Five particles with a power-law potential in one dimension: the lowest level of each permutation symmetry

Five particles of equal mass move in the one-dimensional continuum at zero total momentum, with H = Σpᵢ²/2m + Σv(rᵢⱼ) over 10 pairs and v(r) = √r. Units are ħ = m = 1. Functions of their positions are sorted by Young diagrams, from the symmetric [5] to the antisymmetric [1,1,1,1,1]. Bound the bottom E of the spectrum for each diagram. Which orderings follow?

Bounds and ranges are rounded outwards (lower ends down, upper ends up). Gaps come from the printed numbers.

Pairs. At zero total momentum H is the sum over pairs of ap² + v with a = 2/5 (Hall–Post), so an even pair is above that operator's lowest even level, and an odd pair above its lowest odd one. These are at least 0.882 and 1.526. On average, even pairs outnumber odd ones by the diagram's content, Σ(column − row).
Stars. H is also half the sum, over each choice of a central particle, of the others moving independently around it in ap² + v with a = 1/4 (Lévy-Leblond). They must fill its levels as if each column of the diagram were one kind of fermion. Let Fₙ be the sum of the lowest n, and F′ₙ the same for particles that must vanish at the centre, which see each odd level twice. A column of length n then contributes [(5 − n)Fₙ + nF′ₙ₋₁]/2. The lowest states are at or above 0.803, 1.389, 1.674, 1.933 and 2.126.
diagram | content | even, odd pairs | pairs: E ≥ | star sum | stars: E ≥
[5] | 10 | 10, 0 | 8.82 | 10 F₁ | 8.03
[4,1] | 5 | 7.5, 2.5 | 10.43 | 1.5 F₂ + F′₁ + 6 F₁ | 9.49
[3,2] | 2 | 6, 4 | 11.39 | 3 F₂ + 2 F′₁ + 2 F₁ | 10.96
[3,1,1] | 0 | 5, 5 | 12.04 | F₃ + 1.5 F′₂ + 4 F₁ | 11.24
[2,2,1] | −2 | 4, 6 | 12.68 | F₃ + 1.5 F′₂ + 1.5 F₂ + F′₁ | 12.71
[2,1,1,1] | −5 | 2.5, 7.5 | 13.65 | 0.5 F₄ + 2 F′₃ + 2 F₁ | 13.92
[1,1,1,1,1] | −10 | 0, 10 | 15.26 | 2.5 F′₄ | 16.61
Stars beat pairs for [2,2,1], [2,1,1,1] and [1,1,1,1,1].

Upper bounds come from one determinant for each column, a product that has exactly that symmetry because the columns fill nested sets of oscillator orbitals, the lowest being exp(−r²/2s). With Q quanta, their internal kinetic energy is (Q + 2)/2s, and their potential energy is a sum of Talmi integrals Iₖ, the means of v in the densities r²ᵏ exp(−r²/2s). As v is concave in r², any tangent α + λr² lies above it, and that solvable problem bounds E from the same side (envelope theory). The gap to the best lower bound is relative to the trial state's kinetic energy.
diagram | Q | ⟨V⟩ | s | E ≤ | envelope: E ≤ | gap
[5] | 0 | 10I₀ | 0.562 | 8.90 | 10.41 | 4.5%
[4,1] | 1 | (15/2)I₀ + (5/2)I₁ | 0.707 | 10.61 | 12.24 | 8.5%
[3,2] | 2 | (23/4)I₀ + (7/2)I₁ + (3/4)I₂ | 0.828 | 12.08 | 13.74 | 29%
[3,1,1] | 3 | (19/4)I₀ + (39/8)I₁ − (3/2)I₂ + (15/8)I₃ | 0.945 | 13.23 | 15.02 | 45%
[2,2,1] | 4 | (57/16)I₀ + (91/16)I₁ − (33/16)I₂ + (45/16)I₃ | 1.04 | 14.43 | 16.15 | 60%
[2,1,1,1] | 6 | (35/16)I₀ + (535/64)I₁ − (75/8)I₂ + (475/32)I₃ − (175/16)I₄ + (315/64)I₅ | 1.23 | 16.29 | 18.12 | 73%
[1,1,1,1,1] | 10 | a sum up to I₇ | 1.54 | 19.51 | 21.31 | 74%

What follows. The bounds order 18 of the 21 pairs of diagrams, through chains of these steps: [5] is below [4,1]; [4,1] is below [3,2] and [3,1,1]; [3,2] is below [2,2,1] and [2,1,1,1]; [3,1,1] is below [2,1,1,1]; [2,2,1] and [2,1,1,1] are below [1,1,1,1,1]. The step from [5] to [4,1] costs between 1.53 and 1.79.